Slicing a valley into transverse oscillators

A particle in two dimensions has H = −∇² + V with V = x⁴/2 + 3x + (4x⁴ + 1)²y² (ħ²/2m = 1). E₀ is its lowest energy. Bound E₀ from below by solving for y at fixed x, and from above by a trial state.

Bounds are rounded outwards (lower ones down, upper ones up). Gaps and percentages come from the rounded numbers as printed.

At fixed x the y oscillator has energy at least 4x⁴ + 1. So E₀ is at least the lowest level of a particle on the line, for which now V = 9x⁴/2 + 3x + 1. For real W(x), integrating ‖ψ′ + Wψ‖² by parts gives H = A†A + U, with A = d/dx + W and U = V + W′ − W². As A†A ≥ 0, E₀ ≥ inf U, and a number lies under U if the difference can be written with no negative term.

With W = ax², U = (9/2 − a²)x⁴ + (2a + 3)x + 1, and inf U is largest near a = −1.50. For W = −3x²/2,
  W′ = −3x and W² = 9x⁴/4
  U = 9x⁴/4 + 1
  U − 1 = 9x⁴/4 ≥ 0
so E₀ ≥ 1.

With W = bx + a, U = 9x⁴/2 − b²x² + (3 − 2ab)x − a² + b + 1, and inf U is largest near a = 0.774 and b = 1.94. For W = 2x + 2/3,
  W′ = 2 and W² = 4x² + 8x/3 + 4/9
  U = 9x⁴/2 − 4x² + x/3 + 23/9
  U − 11/8 = 9x⁴/2 − 4x² + x/3 + 85/72 = (9/2)(x² − 1/2)² + (1/2)(x + 1/3)² ≥ 0
so E₀ ≥ 11/8 > 1.37.

With W = kx² + bx + a, U = (9/2 − k²)x⁴ − 2bkx³ − (2ak + b²)x² + (−2ab + 2k + 3)x − a² + b + 1, and inf U is largest near a = 0.587, b = 1.49 and k = −0.954. For W = −x² + 8x/5 + 3/5,
  W′ = 8/5 − 2x and W² = x⁴ − 16x³/5 + 34x²/25 + 48x/25 + 9/25
  U = 7x⁴/2 + 16x³/5 − 34x²/25 − 23x/25 + 56/25
  U − 15/8 = (7/2)(x² + 16x/35 − 3/10)² + (3/350)(x + 7/3)² + 1/300 ≥ 0
so E₀ ≥ 15/8 > 1.87.

Upper bound, in the plane. Under ψ², let x and y be independent Gaussians with variances α and β, and means x₀ and 0. The Gaussian has ⟨H⟩ = 1/(4α) + 1/(4β) + x₀⁴/2 + 3x₀²α + 3α²/2 + 3x₀ + β(16x₀⁸ + 448x₀⁶α + 3360x₀⁴α² + 6720x₀²α³ + 8x₀⁴ + 1680α⁴ + 48x₀²α + 24α² + 1), and α = 1/8, β = 1/4 and x₀ = −1/4 give E₀ ≤ 2 + 1 − 359/512 + 13233/16384 = 50897/16384 < 3.11.

So 1.87 ≤ E₀ ≤ 3.11, a gap of 24% of the zero-point energy (5.10). Numerically (uncertified) E₀ ≈ 2.524. On the same scale the lower bounds 1.00, 1.37 and 1.87 miss it by 30%, 23% and 13%, and the upper by 11%. The problem on the line has its level near 2.328, so slicing causes 30% of the best lower bound's miss.